Which orbitals give the best lower bound from a few operators: 6 electrons in 6 orbitals of 1,4-cyclohexadiene with its C5–H12 bond stretched to 1.70 Å

1,4-cyclohexadiene (C₆H₈, SMILES C1=CCC=CC1, with its heavy atoms numbered from the left), with its C5–H12 bond stretched from 1.08 to 1.70 Å. Bond lengths in Å: C4–C5 1.32; C5–C6 1.50; C4–H11 1.08. We keep 6 electrons in 6 delocalized RHF/6-31G orbitals, named by their main parts, and freeze the other 38. Filled in the mean field: 1 = σ(C5–C6) − σ(C4–H11), 2 = σ(C5–C6) + σ(C4–H11), 3 = π(C4–C5). Empty: 4 = π*(C4–C5), 5 = σ*(C5–C6) − σ*(C4–H11), 6 = σ*(C5–C6) + σ*(C4–H11).

Let a_p and b_p remove an up and a down electron from orbital p, and E_pq = a_p†a_q + b_p†b_q. Then H = Σ h_pq E_pq + ½ Σ (pq|rs) (E_pq E_rs − δ_qr E_ps) is defined by these rounded integrals, with h_pq = h_qp and (pq|rs) = (qp|rs) = (rs|pq). Any others are set to zero. That can drop small repulsion integrals, apart from their mean field, which we add to h. With that and the rounding, this H is only a model of the active space. Energies are in millihartree.
h11 = −2652, h22 = −2510, h33 = −2291, h44 = −2055, h55 = −1669, h66 = −1602, h12 = 13, h15 = −204, h16 = −89, h25 = 82, h26 = −200, h34 = 6, h56 = 4
(11|11) = 599, (11|22) = 320, (11|33) = 378, (11|44) = 404, (11|55) = 440, (11|66) = 427, (22|22) = 589, (22|33) = 369, (22|44) = 394, (22|55) = 420, (22|66) = 449, (33|33) = 455, (33|44) = 468, (33|55) = 361, (33|66) = 378, (44|44) = 504, (44|55) = 385, (44|66) = 408, (55|55) = 433, (55|66) = 434, (66|66) = 447
(12|12) = 101, (13|13) = 21, (14|14) = 27, (15|15) = 83, (16|16) = 70, (23|23) = 18, (24|24) = 22, (25|25) = 77, (26|26) = 87, (34|34) = 140, (35|35) = 13, (36|36) = 13, (45|45) = 19, (46|46) = 20, (56|56) = 208
(11|12) = 117, (11|15) = 14, (11|16) = 22, (11|25) = −31, (11|26) = 27, (11|34) = −88, (11|56) = 158, (22|12) = −115, (22|15) = 22, (22|16) = 4, (22|25) = 23, (22|26) = 23, (22|34) = 85, (22|56) = −159, (33|12) = −7, (33|15) = 70, (33|16) = 29, (33|25) = −30, (33|26) = 70, (33|56) = −3, (44|12) = −6, (44|15) = 80, (44|16) = 34, (44|25) = −34, (44|26) = 84, (55|12) = 8, (55|15) = 2, (55|16) = 6, (55|26) = 7, (55|34) = −8, (55|56) = 11, (66|12) = −11, (66|15) = 22, (66|16) = 12, (66|25) = −5, (66|26) = 28, (66|34) = 9, (66|56) = −18
(12|15) = −12, (12|16) = 5, (12|25) = −19, (12|26) = −5, (12|34) = −73, (12|56) = 135, (13|14) = −16, (13|24) = −12, (13|35) = 13, (13|36) = 6, (13|45) = −9, (13|46) = −17, (14|23) = −15, (14|24) = −3, (14|35) = −7, (14|36) = −16, (14|45) = 20, (14|46) = 8, (15|16) = 57, (15|26) = 54, (15|34) = −16, (15|56) = −13, (16|25) = 45, (16|34) = −45, (16|56) = 2, (23|24) = 16, (23|35) = −5, (23|36) = 12, (23|45) = −14, (23|46) = 7, (24|35) = −12, (24|36) = 7, (24|45) = −7, (24|46) = 17, (25|26) = −60, (25|34) = −24, (25|56) = −38, (26|34) = 22, (26|56) = 2, (34|56) = −109, (35|46) = −15, (36|45) = −15

E₀ is the lowest energy of this finite-basis H for 6 electrons with total spin 0. ⟨H⟩ is linear in the moments γ_pq = ⟨E_pq⟩ and Γ(pq|rs) = ⟨E_pq E_rs⟩ − δ_qr γ_ps, the spin-free one- and two-electron reduced density matrices (RDMs). As H is real, we can take the state to be real, with γ_pq = γ_qp and Γ(pq|rs) = Γ(rs|pq) = Γ(qp|sr). Minimizing ⟨H⟩ over all values of the moments that meet a chosen set of necessary conditions is a semidefinite program, and gives a lower bound (the variational 2-RDM method, or bootstrap).

Our operators are the excitations E_pq, the triplet excitations M_pq = √6 b_p†a_q, the singlet pairs S_pq = b_q a_p + b_p a_q, the triplet pairs T_pq = √6 a_q a_p, the hole pairs S† and T†, and c_p = √2 a_p and c†. The square roots only clear fractions. Averaging a state over all directions of its spin leaves γ and Γ unchanged, so we always do so, for trial states too. Then γ and Γ determine the averages of our operators' products. Normal ordering gives
⟨M_pq†M_rs⟩ = 3δ_pr γ_qs − Γ(qp|rs) − 2Γ(qs|rp)
⟨S_pq†S_rs⟩ = Γ(pr|qs) + Γ(ps|qr)
For holes, add 2δ_pq w_rs + 2δ_rs w_pq − δ_ps w_rq − δ_rq w_ps to each Γ(pq|rs), where w = δ − γ.

The N-representability conditions that we impose are:
- Sum rules, two for the number of electrons and one for the total spin: Σ γ_pp = 6, Σ_r Γ(pq|rr) = 5γ_pq and Σ_r Γ(pr|rq) = −γ_pq.
- Box bounds: 0 ≤ γ_pp ≤ 2, 0 ≤ Γ(pp|qq) ≤ 4, and any other γ is within ±1 and Γ within ±2.
- ⟨A†A⟩ ≥ 0 for each single operator A above.
- The square O†O has ⟨O†O⟩ ≥ 0 for every real combination O of the operators in a chosen basis, so that their moment matrix ⟨A†B⟩ is positive semidefinite. It has a block for each type of operator, and the constant 1 counts as type E. Complete blocks give the P (S, T), Q (S†, T†) and G (E, M) conditions.

This H is small enough to diagonalize, so we do that first. To make a trial state, we take the main kets of the exact lowest state, and optimize and round their amplitudes. This trial state, which we don't normalize, gives an upper bound. In its kets, pq creates the singlet pair a_p†b_q† + a_q†b_p†, and pp creates a_p†b_p†.
ψ = 200|11 22 33⟩ − 38|11 22 44⟩ − 9|11 33 55⟩ − 9|11 33 66⟩ − 9|22 33 55⟩ + 7|11 33 56⟩ − 7|22 33 66⟩ − 6|22 33 56⟩ + 5|12 33 56⟩ − 4|11 23 45⟩ − 3|13 22 46⟩ − 3|22 33 44⟩ + 2|11 23 46⟩ + 2|11 44 55⟩ + 2|11 44 66⟩ − 2|13 22 45⟩ + 2|16 22 34⟩ + 2|22 44 55⟩ − |11 44 56⟩ − |12 44 56⟩ + |22 44 56⟩ + |22 44 66⟩ + |33 55 66⟩
Its energy is U ≈ −9333.194, and its correlation energy, counted from its first ket, is 58. The orbitals hold 1.98, 1.98, 1.93, 0.07, 0.02 and 0.02 electrons. By the gap we mean U minus the lower bound, and by a gain or loss a rise or fall of the lower bound. We also solve with complete blocks beforehand, and use that bound and E₀ to judge our progress and decide when to stop.

We start with these operators in the basis:
Complete blocks: E, T
The bound is then −9392.2.

A complete block is the same condition in any orbitals, but a few operators are not, and nor are the box bounds. We add up to 13 operators in these orbitals, and then start again in atom-centred orbitals that span the same space. To set that budget, we made a first run in each set of orbitals, not shown here. Each could go past 12 operators while its gap was still large, but had to stop once it had 24 or more. They added 14 and 13 respectively. We took the smallest number, but at least 12. At each step we look for single operators or small groups that would rule out the current minimizer, and shortlist them, mainly by cheap estimates that use ψ. We try each candidate by solving again, and keep the one that raises the bound most per operator. Those that we show or work through are picked afterwards: the winner, and a sample that favours large gains and violations. Choices are made before rounding, and ties or very near ties are broken arbitrarily. Gains, losses and computed bounds follow from the rounded gaps, so a very small gain or loss shows as zero. Moments, matrix entries, weights and other diagnostics are each rounded from unrounded values, so they can disagree in the last digits, or show as zero when small. Numbers are computed in floating point unless they are called proved. Proved bounds are rounded outwards, and the windows between them come from the printed numbers, as do percentages. By the minimizer we mean the optimal moments, taken near their analytic centre if they aren't unique.

The dual solution is a certificate: it writes ⟨H⟩ as the bound plus nonnegative terms, such as weighted squares. A term's slack is its value in ψ, so the slacks add up to the gap and show where the bound, or ψ, falls short. In a tight certificate, an operator's square can therefore have a large weight only if the operator nearly annihilates ψ. A certificate's split into squares isn't unique, so squares that we quote in different places can come from different splits. If a square averages to −v at the minimizer, forcing it up to zero should raise the bound by about kv²/2, where k is its stiffness. A new operator often gains more than that, since it allows other squares too. One extra solve gives the stiffness of every square: 1/k = gᵀ(∇²Φ)⁻¹g, where g is the gradient of that average with respect to the independent moments, and Φ = −μ Σ log det is the interior-point solver's barrier, summed over the blocks and scalar inequalities, at the central path's point with μ = gap/200.

Step 1. The gap is 59.0. We try 12 candidates, and show 7.
Terms with most slack, taking at most one from each block: the square of E26 + 0.71 E15 − 0.57 E25 − 0.27 + … with weight 217 has 11; the square of M34 with weight 25 has 5.
(a) The minimizer has Γ(34|34) = −0.58 (−0.37 in ψ; coefficient 140 in ⟨H⟩, counting every term with this moment), Γ(33|33) = 1.80 (1.92 in ψ), γ33 = 1.90, γ44 = 0.09 and Γ(44|44) = 0. For O = S33† + 0.3 S44†,
⟨O†O⟩ = [4 − 4γ33 + 2Γ(33|33)] + 0.09[4 − 4γ44 + 2Γ(44|44)] + 1.2Γ(34|34) = 0.00 + 0.33 − 0.70 = −0.37, against 0.047 in ψ.
Adding S33† and S44† would give the enlarged matrix the lowest eigenvalue −0.34, whose eigenvector's square has stiffness 150, which suggests a gain of 8.7. They gain 10.0.
(b) The minimizer has Γ(33|44) = 0.09 (0.00 in ψ) and Γ(34|43) = 0.09. For O = M34 − 0.3 M43,
⟨O†O⟩ = [3γ44 − 2Γ(33|44) − Γ(34|43)] + 0.09[3γ33 − 2Γ(33|44) − Γ(34|43)] + 1.8Γ(34|34) = 0.00 + 0.49 − 1.04 = −0.55, against 0.075 in ψ.
Adding M34 and M43 would give eigenvalue −0.51 and stiffness 68, so we expect 8.8. They gain 13.1.
(c) For O = S44 + 0.3 S33,
⟨O†O⟩ = 2Γ(44|44) + 0.18Γ(33|33) + 1.2Γ(34|34) = 0.00 + 0.32 − 0.70 = −0.38, against 0.048 in ψ.
Adding S33 and S44 would give eigenvalue −0.34 and stiffness 160, so we expect 9.2. They gain 12.2.
Gains from other candidates: S11† and S55† → 1.9; S12† and S56† → 2.4; S22†, S33† and S44† → 11.4; S33†, S44† and S55† → 10.6.
We keep M34 and M43. To see why M34 and M43 go together, note that M34|11 22 44⟩ = −M43|11 22 33⟩. These kets have amplitudes −38 and 200 in ψ, so they cancel in M34 − 0.19 M43. Its square averages to 0.0050 in ψ, against 0.21 for M34 alone. The new certificate has M43 in the square of M34 − 0.19 M43, with weight 38, and its cross terms with M43 supply 44 of the coefficient 140 of Γ(34|34) in ⟨H⟩.

Step 2. The gap is 45.9. We try 23 candidates, and show 7.
The off-diagonal moments that lower the minimizer's energy most, relative to ψ, are Γ(26|26) = −0.21 (−0.09 in ψ; coefficient 87 in ⟨H⟩), Γ(15|15) = −0.21 (−0.09 in ψ; coefficient 83 in ⟨H⟩), Γ(25|25) = −0.22 (−0.09 in ψ; coefficient 77 in ⟨H⟩) and Γ(25|26) = 0.14 (0.07 in ψ; coefficient −120 in ⟨H⟩).
add | lowest eigenvector of the enlarged matrix | eigenvalue −v | eigenvector's square in ψ | k | kv²/2 | gain
M15, M16, M51, M61 | 0.7 M16 + 0.6 M15 − 0.3 M34 − 0.1 M51 + … | −0.20 | 0.051 | 140 | 2.8 | 7.9
M16 | 0.7 M16 − 0.7 M34 + 0.2 M43 | −0.048 | 0.019 | 200 | 0.2 | 0.7
M25, M26, M52, M62 | 0.7 M26 − 0.7 M25 + 0.2 M34 − 0.1 M62 + … | −0.21 | 0.057 | 170 | 3.7 | 8.4
M26 | 0.7 M34 + 0.7 M26 − 0.1 M43 | −0.024 | 0.018 | 220 | 0.1 | 0.2
M61 | M34 − 0.2 M43 + 0.03 M61 | −0.0070 | 0.0063 | 1900 | <0.1 | 0.2
S22, S33, S44, S55 | 0.7 S55 + 0.6 S44 + 0.2 S33 + 0.2 S22 | −0.28 | 0.10 | 72 | 2.8 | 2.9
S22†, S33†, S44†, S55† | 0.7 S22† + 0.7 S33† + 0.2 S44† + 0.2 S55† | −0.26 | 0.11 | 74 | 2.5 | 3.8
We keep M25, M26, M52 and M62. Note that M26|11 33 66⟩ = −M62|11 22 33⟩. These kets have amplitudes −9 and 200 in ψ, so they cancel in M26 − 0.045 M62. Its square averages to 0.011 in ψ, against 0.024 for M26 alone. The new certificate has M62 in the square of M26 − 0.88 M25 + 0.25 M34 − 0.1 M62 + …, with weight 45, and its cross terms with M62 supply −24 of the coefficient −120 of Γ(25|26) in ⟨H⟩.

Step 3. The gap is 37.5. We try 21 candidates, and show 7.
(a) The minimizer has Γ(16|16) = −0.16 (−0.07 in ψ; coefficient 70 in ⟨H⟩) and Γ(15|16) = −0.15 (−0.06 in ψ; coefficient 114 in ⟨H⟩). For A = M16, B = M15 and C = M61,
⟨A†A⟩ = 3γ66 − 2Γ(11|66) − Γ(16|61) = 0
⟨A†B⟩ = 3γ56 − 2Γ(11|56) − Γ(15|61) = −0.05, ⟨B†B⟩ = 3γ55 − 2Γ(11|55) − Γ(15|51) = 0.00
⟨A†C⟩ = −3Γ(16|16) = 0.48, ⟨B†C⟩ = −3Γ(15|16) = 0.44, ⟨C†C⟩ = 3γ11 − 2Γ(11|66) − Γ(16|61) = 5.84
So O = A + 0.9B − 0.2C has ⟨O†O⟩ = −0.21, against 0.15 in ψ.
Adding M15, M16 and M61 would give eigenvalue −0.22 and stiffness 190, so we expect 4.6. They gain 14.3, and separately they gain 2.6, 4.0 and 1.4.
(b) The minimizer has Γ(15|26) = −0.15 (−0.05 in ψ; coefficient 108 in ⟨H⟩) and Γ(16|16) = −0.16 (−0.07 in ψ; coefficient 70 in ⟨H⟩). For A = M16, B = M25, C = M52 and D = M61,
⟨A†A⟩ = 3γ66 − 2Γ(11|66) − Γ(16|61) = 0
⟨A†B⟩ = −2Γ(12|56) − Γ(16|52) = −0.02, ⟨B†B⟩ = 3γ55 − 2Γ(22|55) − Γ(25|52) = 0.04
⟨A†C⟩ = −2Γ(15|26) − Γ(16|25) = 0.42, ⟨B†C⟩ = −3Γ(25|25) = 0.47, ⟨C†C⟩ = 3γ22 − 2Γ(22|55) − Γ(25|52) = 5.87
⟨A†D⟩ = −3Γ(16|16) = 0.48, ⟨B†D⟩ = −2Γ(15|26) − Γ(16|25) = 0.42, ⟨C†D⟩ = −2Γ(12|56) − Γ(16|52) = −0.02, ⟨D†D⟩ = 3γ11 − 2Γ(11|66) − Γ(16|61) = 5.84
So O = A + 0.8B − 0.1C − 0.1D has ⟨O†O⟩ = −0.21, against 0.037 in ψ.
Adding M16 and M61 would give eigenvalue −0.17 and stiffness 190, so we expect 2.7. They gain 6.3, and separately they gain 4.0 and 1.4.
Gains from other candidates: M15, M16 and M51 → 15.9; M16 → 4.0; M51 → 1.0; M61 → 1.4; S12† and S56† → 2.7.
We keep M15, M16 and M51. The new certificate has M51 in the square of M15 + 0.95 M16 + 0.55 M26 − 0.11 M51 + …, with weight 45, and its cross terms with M51 supply 31 of the coefficient 83 of Γ(15|15) in ⟨H⟩.

Step 4. The gap is 21.63. We try 18 candidates, and show 5.
Slack in each block or other part of the certificate, leaving out any that rounds to zero: single operators 0.1, E 18.0, M 2.6, T 0.9.
Off the diagonal, the energy is lowered most by Γ(16|16) = −0.18 (−0.07 in ψ; coefficient 70 in ⟨H⟩), Γ(15|26) = −0.10 (−0.05 in ψ; coefficient 108 in ⟨H⟩) and Γ(14|14) = −0.21 (−0.03 in ψ; coefficient 27 in ⟨H⟩).
add | eigenvector | −v | in ψ | k | kv²/2 | gain
M14, M41 | M14 − 0.1 M41 | −0.068 | 0.057 | 190 | 0.44 | 0.24
M61 | 0.8 M16 + 0.4 M15 + 0.4 M25 − 0.1 M61 + … | −0.069 | 0.023 | 1100 | 2.6 | 4.36
S33, S44, S55 | 0.7 S55 + 0.6 S44 + 0.2 S33 | −0.15 | 0.053 | 110 | 1.2 | 1.77
S33, S44, S66 | 0.7 S66 + 0.7 S44 + 0.2 S33 | −0.10 | 0.032 | 140 | 0.70 | 1.17
S11†, S33†, S44† | 0.7 S11† + 0.7 S33† + 0.2 S44† | −0.11 | 0.028 | 170 | 1.0 | 1.63
We keep M61.

Step 5. The gap is 17.27. We try 16 candidates, and show 7.
(a) The minimizer has Γ(14|14) = −0.22 (−0.03 in ψ; coefficient 27 in ⟨H⟩), γ11 = 1.980, γ33 = 1.911, γ44 = 0.08, Γ(11|11) = 1.973, Γ(13|13) = −0.004, Γ(33|33) = 1.890, Γ(34|34) = −0.38 and Γ(44|44) = 0.07. For O = S11† + 0.9 S33† + 0.3 S44†,
⟨O†O⟩ = [4 − 4γ11 + 2Γ(11|11)] + 0.81[4 − 4γ33 + 2Γ(33|33)] + 0.09[4 − 4γ44 + 2Γ(44|44)] + 3.6Γ(13|13) + 1.2Γ(14|14) + 1.08Γ(34|34) = 0.03 + 0.11 + 0.34 − 0.01 − 0.26 − 0.41 = −0.20, against 0.070 in ψ.
Adding S11†, S33† and S44† would give eigenvalue −0.11 and stiffness 170, so we expect 1.0. They gain 1.64.
(b) The minimizer has Γ(34|34) = −0.375 (−0.365 in ψ; coefficient 140 in ⟨H⟩) and Γ(33|44) = 0.0081 (0.0049 in ψ). For A = M34, B = M22, C = M25 and D = M43,
⟨A†A⟩ = 3γ44 − 2Γ(33|44) − Γ(34|43) = 0.2246
⟨A†B⟩ = −Γ(22|34) − 2Γ(23|42) = −0.0043, ⟨B†B⟩ = 3γ22 − 3Γ(22|22) = 0.0069
⟨A†C⟩ = −2Γ(23|45) − Γ(25|43) = −0.0178, ⟨B†C⟩ = 3γ25 − 3Γ(22|25) = −0.0037, ⟨C†C⟩ = 3γ55 − 2Γ(22|55) − Γ(25|52) = 0.053
⟨A†D⟩ = −3Γ(34|34) = 1.1261, ⟨B†D⟩ = −Γ(22|34) − 2Γ(23|42) = −0.0043, ⟨C†D⟩ = −2Γ(24|35) − Γ(25|34) = −0.040, ⟨D†D⟩ = 3γ33 − 2Γ(33|44) − Γ(34|43) = 5.718
So O = A + 0.5B + 0.2C − 0.2D has ⟨O†O⟩ = −0.0014, against 0.0067 in ψ.
Adding M22 would give eigenvalue −0.0036 and stiffness 1900, so we expect 0.01. It gains 0.06.
Gains from other candidates: M14, M36 and M41 → 0.47; M14 and M41 → 0.32; M56 → 0.03; S33, S44 and S55 → 1.58; S33, S44 and S66 → 1.29.
We keep S11†, S33† and S44†. Note that S33†|11 22 44⟩ = S44†|11 22 33⟩. These kets have amplitudes −38 and 200 in ψ, so they cancel in S33† + 0.19 S44†. Its square averages to 0.0001 in ψ, against 0.14 for S33† alone. The new certificate has S44† in the square of S33† + 0.7 S11† + 0.24 S44†, with weight 21, and its cross terms with S44† supply 14 of the coefficient 27 of Γ(14|14) in ⟨H⟩.

With 13 operators added, the bound is −9348.82 and the gap is 15.63.

The sum-of-squares certificate for the conditions that we chose, rounded to rational numbers and verified in exact arithmetic, proves E₀ ≥ −9348.83. These are some of its main squares:
weight | operator | slack
266 | E26 − 0.52 E25 + 0.5 E15 − 0.28 + … | 0.8
247 | E16 + 0.61 E15 + 0.36 E25 − 0.23 E34 + … | 0.5
208 | E34 − 0.45 E56 − 0.44 E65 − 0.38 E11 + … | 0.4
Since E26 takes an electron from the nearly empty orbital 6, it nearly annihilates ψ, and its square averages to only 0.0079 there.

With the trial state, we have proved −9348.83 ≤ E₀ ≤ −9333.19, a window of 15.64, or 27% of ψ's correlation energy. Our earlier diagonalization gave E₀ ≈ −9334.05, so the lower bound is off by 14.78 and the upper by 0.86.

Now take atom-centred orbitals. In terms of the first set of orbitals χ, they are:
1 = sp(C5→C6) ≈ 0.69χ1 + 0.21χ2 + 0.48χ5 + 0.50χ6
2 = sp(C6→C5) ≈ 0.64χ1 + 0.28χ2 − 0.55χ5 − 0.46χ6
3 = sp(C4→H11) ≈ −0.29χ1 + 0.69χ2 − 0.42χ5 + 0.51χ6
4 = s(H11) ≈ −0.19χ1 + 0.63χ2 + 0.54χ5 − 0.52χ6
5 = p(C4) ≈ 0.71χ3 + 0.71χ4
6 = p(C5) ≈ 0.71χ3 − 0.71χ4
The integrals are rounded afresh, so E₀ may change a little:
h11 = −2368, h22 = −1895, h33 = −2356, h44 = −1818, h55 = −2167, h66 = −2180, h12 = −487, h13 = 98, h14 = −18, h23 = −15, h24 = −8, h34 = −414, h56 = −116
(11|11) = 828, (11|22) = 503, (11|33) = 301, (11|44) = 214, (11|55) = 312, (11|66) = 618, (22|22) = 793, (22|33) = 214, (22|44) = 160, (22|55) = 229, (22|66) = 373, (33|33) = 821, (33|44) = 500, (33|55) = 618, (33|66) = 319, (44|44) = 818, (44|55) = 377, (44|66) = 230, (55|55) = 612, (55|66) = 333, (66|66) = 616
(12|12) = 14, (13|13) = 2, (15|15) = 2, (16|16) = 74, (26|26) = 3, (34|34) = 14, (35|35) = 68, (45|45) = 4, (56|56) = 6
(11|12) = 19, (11|13) = 8, (11|14) = 4, (11|34) = −7, (11|56) = −20, (22|12) = 11, (22|13) = 3, (22|14) = 3, (22|23) = −3, (22|24) = −3, (22|34) = −5, (22|56) = −8, (33|12) = −3, (33|13) = 7, (33|14) = −3, (33|34) = −3, (33|56) = −19, (44|12) = −2, (44|13) = 2, (44|14) = −5, (44|24) = −5, (44|34) = 22, (44|56) = −6, (55|12) = −2, (55|14) = −2, (55|34) = −14, (55|56) = −12, (66|12) = 2, (66|14) = 3, (66|34) = −6, (66|56) = −12
(13|56) = −2, (15|16) = −7, (15|35) = −3, (16|25) = 2, (16|26) = 5, (16|35) = 2, (16|36) = −2, (16|46) = 2, (35|36) = −6, (35|45) = 2

As before, we first diagonalize H, solve with complete blocks, and make a trial state:
ψ = 50|12 34 56⟩ + 47|12 33 56⟩ + 43|11 34 56⟩ + 40|22 34 56⟩ + 39|11 33 56⟩ + 39|22 33 56⟩ + 34|12 44 56⟩ + 33|12 33 66⟩ + 32|12 34 55⟩ + 32|12 34 66⟩ + 31|11 34 55⟩ + 31|11 44 56⟩ + 31|22 33 66⟩ + 29|12 33 55⟩ + 28|22 34 66⟩ + 28|22 44 56⟩ + 27|11 33 55⟩ + 27|11 33 66⟩ + 26|11 34 66⟩ + 25|12 44 55⟩ + 25|22 34 55⟩ + 24|11 44 55⟩ + 23|22 33 55⟩ + 21|12 44 66⟩ + 19|22 44 55⟩ + 18|22 44 66⟩ + 17|11 44 66⟩ + 5|11 23 56⟩ + 5|11 24 56⟩ + 4|11 23 55⟩ + 4|11 24 55⟩ − 4|13 22 56⟩ − 4|14 22 55⟩ − 4|14 22 56⟩ + 4|14 33 56⟩ + 4|24 33 56⟩ + 4|24 33 66⟩ + 3|11 23 66⟩ + 3|11 24 66⟩ + 3|11 35 46⟩ + 3|12 35 46⟩ − 3|13 22 55⟩ − 3|13 22 66⟩ − 3|13 44 56⟩ + 3|14 33 66⟩ + 3|16 25 33⟩ − 3|23 44 56⟩ − 2|14 22 66⟩ + 2|14 33 55⟩ + 2|16 25 34⟩ + 2|22 35 46⟩ − 2|23 44 66⟩ + 2|24 33 55⟩
Its energy is U ≈ −9336.382, and its correlation energy, counted from the determinant of its most occupied natural orbitals, is 57. The orbitals hold 1.02, 0.98, 1.12, 0.88, 1.00 and 1.00 electrons.

With the same starting basis, the bound is −9420.0.

Step 1. The gap is 83.6. We try 12 candidates, and show 9.
Off the diagonal, the energy is lowered most by Γ(16|16) = −0.14 (0.00 in ψ; coefficient 74 in ⟨H⟩), Γ(35|35) = −0.14 (0.00 in ψ; coefficient 68 in ⟨H⟩) and γ13 = −0.116 (−0.096 in ψ; coefficient 196 in ⟨H⟩).
add | eigenvector | −v | in ψ | k | kv²/2 | gain
M33, M34 | 0.9 M34 − 0.5 M33 | −0.087 | 0.045 | 2000 | 7.6 | 8.7
M33, M34, M43 | 0.6 M33 − 0.6 M34 + 0.5 M43 | −0.35 | 0.13 | 150 | 9.2 | 20.6
M34, M43, M44 | 0.6 M44 + 0.6 M34 − 0.5 M43 | −0.35 | 0.14 | 150 | 9.2 | 19.5
M56, M65, M66 | 0.6 M65 − 0.6 M56 − 0.5 M66 | −0.84 | 0.20 | 30 | 11 | 21.0
M55, M56, M65 | 0.6 M56 − 0.6 M65 − 0.5 M55 | −0.84 | 0.20 | 30 | 11 | 21.0
S12, S22 | 0.8 S22 − 0.5 S12 | −0.039 | 0.029 | 9100 | 6.9 | 4.7
S34, S44 | 0.9 S44 − 0.5 S34 | −0.060 | 0.026 | 6400 | 12 | 6.8
S55, S56, S66 | 0.6 S66 + 0.6 S55 − 0.5 S56 | −0.58 | 0.13 | 68 | 11 | 19.3
S55†, S56†, S66† | 0.6 S55† + 0.6 S66† + 0.5 S56† | −0.58 | 0.12 | 69 | 12 | 18.7
We keep M56, M65 and M66. The operator M66 − M65 takes an electron from the antibonding combination of p(C5) and p(C4), φ6 − φ5 (where φ_p is orbital p), which holds only 0.07 electrons. So its square averages to only 0.23 in ψ, against 2.1 for M66 alone. The new certificate has M66 in the square of M66 − 0.79 M65 + 0.7 M56, with weight 24, and its cross terms with M66 supply −114 of the coefficient −232 of γ56 in ⟨H⟩.

Step 2. The gap is 62.6. We try 23 candidates, and show 8.
Slack by part: E 61, M 1, T 1.
Terms with most slack: the square of E11 − 0.97 E22 + 0.64 E21 − 0.58 E12 + … with weight 127 has 15.
Off the diagonal, the energy is lowered most by Γ(16|16) = −0.15 (0.00 in ψ; coefficient 74 in ⟨H⟩), Γ(35|35) = −0.15 (0.00 in ψ; coefficient 68 in ⟨H⟩) and Γ(34|34) = 0.14 (0.40 in ψ; coefficient 14 in ⟨H⟩).
add | eigenvector | −v | in ψ | k | kv²/2 | gain
M12 | 0.7 M66 + 0.5 M56 − 0.5 M65 − 0.1 M12 | −0.012 | 0.016 | 1200 | 0.1 | 0.3
M34 | 0.7 M66 − 0.6 M65 + 0.4 M56 + 0.2 M34 | −0.013 | 0.016 | 840 | 0.1 | 0.4
M55 | 0.7 M56 − 0.5 M65 − 0.5 M55 + 0.3 M66 | −0.023 | 0.0053 | 1400 | 0.4 | 0.6
S12, S22 | 0.8 S22 − 0.5 S12 | −0.039 | 0.030 | 9300 | 7.1 | 4.7
S33, S34, S44 | 0.6 S34 − 0.6 S44 − 0.5 S33 | −0.23 | 0.083 | 390 | 10 | 14.8
S34, S44 | 0.9 S44 − 0.5 S34 | −0.059 | 0.025 | 6600 | 11 | 6.5
S33†, S34† | 0.9 S33† + 0.5 S34† | −0.051 | 0.031 | 4500 | 5.9 | 3.9
S33†, S34†, S44† | 0.6 S34† + 0.6 S33† + 0.5 S44† | −0.22 | 0.085 | 410 | 10 | 17.7
We keep S33†, S34† and S44†. The operator S34† + 0.9 S44† puts an electron into the bonding combination of sp(C4→H11) and s(H11), φ3 + 0.9φ4, which already holds 1.98 electrons. So its square averages to only 0.027 in ψ, against 1.2 for S34† alone. The new certificate has S34† in the square of S34† + 0.69 S44† + 0.62 S33†, with weight 75, and its cross terms with S34† supply −395 of the coefficient −828 of γ34 in ⟨H⟩.

Step 3. The gap is 44.9. We try 30 candidates, and show 9.
Slack by part: single operators 0.2, E 42.0, M 0.3, S† 1.2, T 1.2.
Terms with most slack: the square of E22 − 0.98 E11 − 0.66 E21 + 0.59 E12 + … with weight 132 has 14.
(a) The minimizer has Γ(45|45) = −0.15 (0.00 in ψ; coefficient 4 in ⟨H⟩) and Γ(35|35) = −0.13 (0.00 in ψ; coefficient 68 in ⟨H⟩). For A = S34†, B = S33†, C = S44† and D = S55†,
⟨A†A⟩ = 2 − γ33 − γ44 + Γ(33|44) + Γ(34|43) = 1.24
⟨A†B⟩ = −2γ34 + 2Γ(33|34) = −0.781, ⟨B†B⟩ = 4 − 4γ33 + 2Γ(33|33) = 0.54
⟨A†C⟩ = −2γ34 + 2Γ(34|44) = −1.092, ⟨B†C⟩ = 2Γ(34|34) = 0.64, ⟨C†C⟩ = 4 − 4γ44 + 2Γ(44|44) = 1.00
⟨A†D⟩ = 2Γ(35|45) = 0.07, ⟨B†D⟩ = 2Γ(35|35) = −0.25, ⟨C†D⟩ = 2Γ(45|45) = −0.31, ⟨D†D⟩ = 4 − 4γ55 + 2Γ(55|55) = 0.66
So O = A + 0.7B + 0.7C + 0.5D has ⟨O†O⟩ = −0.16, against 0.20 in ψ.
Adding S55† would give eigenvalue −0.069 and stiffness 330, so we expect 0.8. It gains 1.7.
(b) The minimizer has Γ(12|12) = 0.18 (0.42 in ψ; coefficient 14 in ⟨H⟩), Γ(11|22) = 0.70 (0.58 in ψ), γ11 = 1.03, γ12 = 0.96, γ22 = 0.98, Γ(11|11) = 0.35, Γ(11|12) = 0.500 and Γ(12|21) = 0.67. For O = M11 − 0.8 M12 + 0.8 M21,
⟨O†O⟩ = [3γ11 − 3Γ(11|11)] + 0.64[3γ22 − 2Γ(11|22) − Γ(12|21)] + 0.64[3γ11 − 2Γ(11|22) − Γ(12|21)] − 1.6[3γ12 − 3Γ(11|12)] − 4.8Γ(11|12) + 3.84Γ(12|12) = 2.04 + 0.56 + 0.65 − 2.21 − 2.40 + 0.69 = −0.67, against 0.25 in ψ.
Adding M11, M12 and M21 would give eigenvalue −0.32 and stiffness 160, so we expect 8.2. They gain 19.8, and separately they gain 0.1, 0.6 and 0.4.
Gains from other candidates: M12 → 0.6; M12, M21 and M22 → 18.5; M21 → 0.4; M55 → 1.0; S11, S12 and S22 → 13.7; S12 and S22 → 3.8; S56† → 0.6.
We keep M11, M12 and M21. The operator M11 + M21 puts an electron into the bonding combination of sp(C5→C6) and sp(C6→C5), φ1 + φ2, which already holds 1.98 electrons. So its square averages to only 0.042 in ψ, against 1.7 for M11 alone. The new certificate has M11 in the square of M11 − 0.67 M12 + 0.57 M21 + 0.12 M66 + …, with weight 81, and its cross terms with M11 supply −326 of the coefficient −974 of γ12 in ⟨H⟩.

Step 4. The gap is 25.08. We try 29 candidates, and show 12.
Slack by part: E 22.0, M 1.3, S† 0.9, T 0.9.
Terms with most slack: the square of E35 + 0.89 E16 − 0.6 E15 + 0.59 E61 + … with weight 39 has 5; the square of M11 − 0.68 M12 + 0.56 M21 − 0.08 M65 + … with weight 80 has 1.1.
(a) The minimizer has Γ(45|45) = −0.13 (0.00 in ψ; coefficient 4 in ⟨H⟩) and Γ(34|34) = 0.34 (0.40 in ψ; coefficient 14 in ⟨H⟩). For A = S34†, B = S33†, C = S44† and D = S55†,
⟨A†A⟩ = 2 − γ33 − γ44 + Γ(33|44) + Γ(34|43) = 1.220
⟨A†B⟩ = −2γ34 + 2Γ(33|34) = −0.791, ⟨B†B⟩ = 4 − 4γ33 + 2Γ(33|33) = 0.55
⟨A†C⟩ = −2γ34 + 2Γ(34|44) = −1.092, ⟨B†C⟩ = 2Γ(34|34) = 0.670, ⟨C†C⟩ = 4 − 4γ44 + 2Γ(44|44) = 1.01
⟨A†D⟩ = 2Γ(35|45) = 0.071, ⟨B†D⟩ = 2Γ(35|35) = −0.20, ⟨C†D⟩ = 2Γ(45|45) = −0.25, ⟨D†D⟩ = 4 − 4γ55 + 2Γ(55|55) = 0.63
So O = A + 0.7B + 0.7C + 0.4D has ⟨O†O⟩ = −0.090, against 0.14 in ψ.
Adding S55† would give eigenvalue −0.043 and stiffness 640, so we expect 0.59. It gains 1.51.
(b) The minimizer has Γ(12|12) = 0.383 (0.417 in ψ; coefficient 14 in ⟨H⟩) and Γ(11|22) = 0.604 (0.584 in ψ). For A = M22, B = M21 and C = M12,
⟨A†A⟩ = 3γ22 − 3Γ(22|22) = 1.788
⟨A†B⟩ = 3γ12 − 3Γ(12|22) = 1.5128, ⟨B†B⟩ = 3γ11 − 2Γ(11|22) − Γ(12|21) = 1.291
⟨A†C⟩ = −3Γ(12|22) = −1.400, ⟨B†C⟩ = −3Γ(12|12) = −1.149, ⟨C†C⟩ = 3γ22 − 2Γ(11|22) − Γ(12|21) = 1.136
So O = A − 0.7B + 0.5C has ⟨O†O⟩ = −0.0090, against 0.017 in ψ.
Adding M22 would give eigenvalue −0.027 and stiffness 1900, so we expect 0.69. It gains 1.04.
Gains from other candidates: M14 → 0.53; M23 → 0.45; M24 → 0.70; M33 and M43 → 2.36; M42 → 0.53; M43 → 0.50; S34 and S44 → 1.21; S55† and S56† → 2.06; S55†, S56† and S66† → 2.13; S56† → 0.38.
We keep S55†, which puts a singlet pair into p(C4). The new certificate has S55† in the square of S34† + 0.67 S44† + 0.62 S33† + 0.08 S55†, with weight 85, and its cross terms with S55† supply 17 of the coefficient 68 of Γ(35|35) in ⟨H⟩.

Step 5. The gap is 23.57. We try 28 candidates, and show 13.
(a) The minimizer has Γ(36|54) = −0.53 (−0.45 in ψ; coefficient 0 in ⟨H⟩) and Γ(33|44) = 0.62 (0.58 in ψ). For A = M43, B = M33, C = M56 and D = M66,
⟨A†A⟩ = 3γ33 − 2Γ(33|44) − Γ(34|43) = 1.52
⟨A†B⟩ = −3Γ(33|34) = −1.70, ⟨B†B⟩ = 3γ33 − 3Γ(33|33) = 1.81
⟨A†C⟩ = −Γ(34|56) − 2Γ(36|54) = 0.21, ⟨B†C⟩ = −Γ(33|56) − 2Γ(35|63) = −0.01, ⟨C†C⟩ = 3γ66 − 2Γ(55|66) − Γ(56|65) = 0.95
⟨A†D⟩ = −Γ(34|66) − 2Γ(36|64) = 0.04, ⟨B†D⟩ = −Γ(33|66) − 2Γ(36|63) = −0.17, ⟨C†D⟩ = −3Γ(56|66) = −1.37, ⟨D†D⟩ = 3γ66 − 3Γ(66|66) = 2.05
So O = A + 0.8B − 0.8C − 0.4D has ⟨O†O⟩ = −0.23, against 0.10 in ψ.
Adding M33 and M43 would give eigenvalue −0.12 and stiffness 380, so we expect 2.7. They gain 3.65, and separately they gain 0.38 and 1.01.
(b) The minimizer has Γ(33|44) = 0.62 (0.58 in ψ) and Γ(35|64) = −0.40 (−0.44 in ψ; coefficient 0 in ⟨H⟩). For A = M34, B = M44 and C = M56,
⟨A†A⟩ = 3γ44 − 2Γ(33|44) − Γ(34|43) = 0.80
⟨A†B⟩ = −3Γ(34|44) = −1.251, ⟨B†B⟩ = 3γ44 − 3Γ(44|44) = 1.84
⟨A†C⟩ = −Γ(34|65) − 2Γ(35|64) = −0.17, ⟨B†C⟩ = −Γ(44|56) − 2Γ(45|64) = −0.03, ⟨C†C⟩ = 3γ66 − 2Γ(55|66) − Γ(56|65) = 0.95
So O = A + 0.7B + 0.2C has ⟨O†O⟩ = −0.088, against 0.043 in ψ.
Adding M34 and M44 would give eigenvalue −0.12 and stiffness 340, so we expect 2.4. They gain 3.52, and separately they gain 0.89 and 0.27.
Gains from other candidates: M13 → 1.02; M22 → 0.88; M31 → 0.88; M33, M34 and M43 → 4.93; M34 → 0.89; M34, M43 and M44 → 4.88; M43 → 1.01; M44 → 0.27; S34 and S44 → 1.14; S35† and S45† → 1.20; S56† → 0.55.
We keep M33 and M43. The operator M33 + 0.9 M43 puts an electron into the bonding combination of sp(C4→H11) and s(H11), φ3 + 0.9φ4, which already holds 1.98 electrons. So its square averages to only 0.057 in ψ, against 1.7 for M33 alone. The new certificate has M33 in the square of M43 + 0.92 M33 − 0.21 M66 + 0.2 M65 − 0.18 M56 + …, with weight 39, and its cross terms with M33 supply −2.5 of the coefficient −12 of Γ(35|63) in ⟨H⟩.

Step 6. The gap is 19.92. We try 21 candidates, and show 6.
Off the diagonal, the energy is lowered most by Γ(16|16) = −0.11 (0.00 in ψ; coefficient 74 in ⟨H⟩), γ13 = −0.13 (−0.10 in ψ; coefficient 196 in ⟨H⟩), Γ(35|35) = −0.06 (0.00 in ψ; coefficient 68 in ⟨H⟩) and Γ(35|53) = −0.599 (−0.584 in ψ; coefficient 68 in ⟨H⟩).
add | eigenvector | −v | in ψ | k | kv²/2 | gain
M13 | 0.5 M43 + 0.5 M33 + 0.4 M12 − 0.1 M13 + … | −0.034 | 0.014 | 2400 | 1.4 | 2.35
M14 | 0.6 M43 + 0.5 M33 + 0.5 M12 − 0.2 M14 + … | −0.029 | 0.011 | 2100 | 0.88 | 1.63
M34 | 0.7 M33 − 0.5 M34 + 0.4 M43 + 0.1 M11 + … | −0.023 | 0.0070 | 3800 | 1.0 | 1.28
S13† | 0.7 S33† + 0.6 S34† + 0.2 S44† − 0.1 S13† + … | −0.0027 | 0.0066 | 16000 | 0.06 | 0.14
S23† | 0.7 S33† + 0.7 S34† + 0.2 S44† + 0.08 S23† + … | −0.0017 | 0.0057 | 28000 | 0.04 | 0.11
S56† | 0.7 S55† + 0.5 S56† + 0.3 S44† + 0.3 S34† + … | −0.050 | 0.027 | 360 | 0.45 | 0.52
We keep M13, which moves an electron from sp(C4→H11) to sp(C5→C6) and flips its spin.

With 13 operators added, the bound is −9353.95 and the gap is 17.57.

The sum-of-squares certificate for the conditions that we chose, rounded to rational numbers and verified in exact arithmetic, proves E₀ ≥ −9353.96. These are some of its main squares:
weight | operator | slack
703 | E11 + 0.5 E22 + 0.42 E66 − 2.02 + … | 0.6
358 | E22 + 0.46 E12 − 0.37 E21 − 1.41 + … | 0.6
86 | M11 − 0.7 M12 + 0.53 M21 + 0.11 M66 + … | 0.6

With the trial state, we have proved −9353.96 ≤ E₀ ≤ −9336.38, a window of 17.58, or 31% of ψ's correlation energy. Our earlier diagonalization gave E₀ ≈ −9338.83, so the lower bound is off by 15.13 and the upper by 2.45.

Each set of orbitals has its own trial state, and complete blocks would leave them gaps of 5.60 and 7.28. So to compare them, we give how far each gap is above that:
operators added, at most | delocalized orbitals | atom-centred orbitals
0 | 53.4 | 76.3
3 | 40.3 | 55.3
5 | 40.3 | 55.3
8 | 31.9 | 37.6
10 | 11.67 | 16.29
13 | 10.03 | 10.29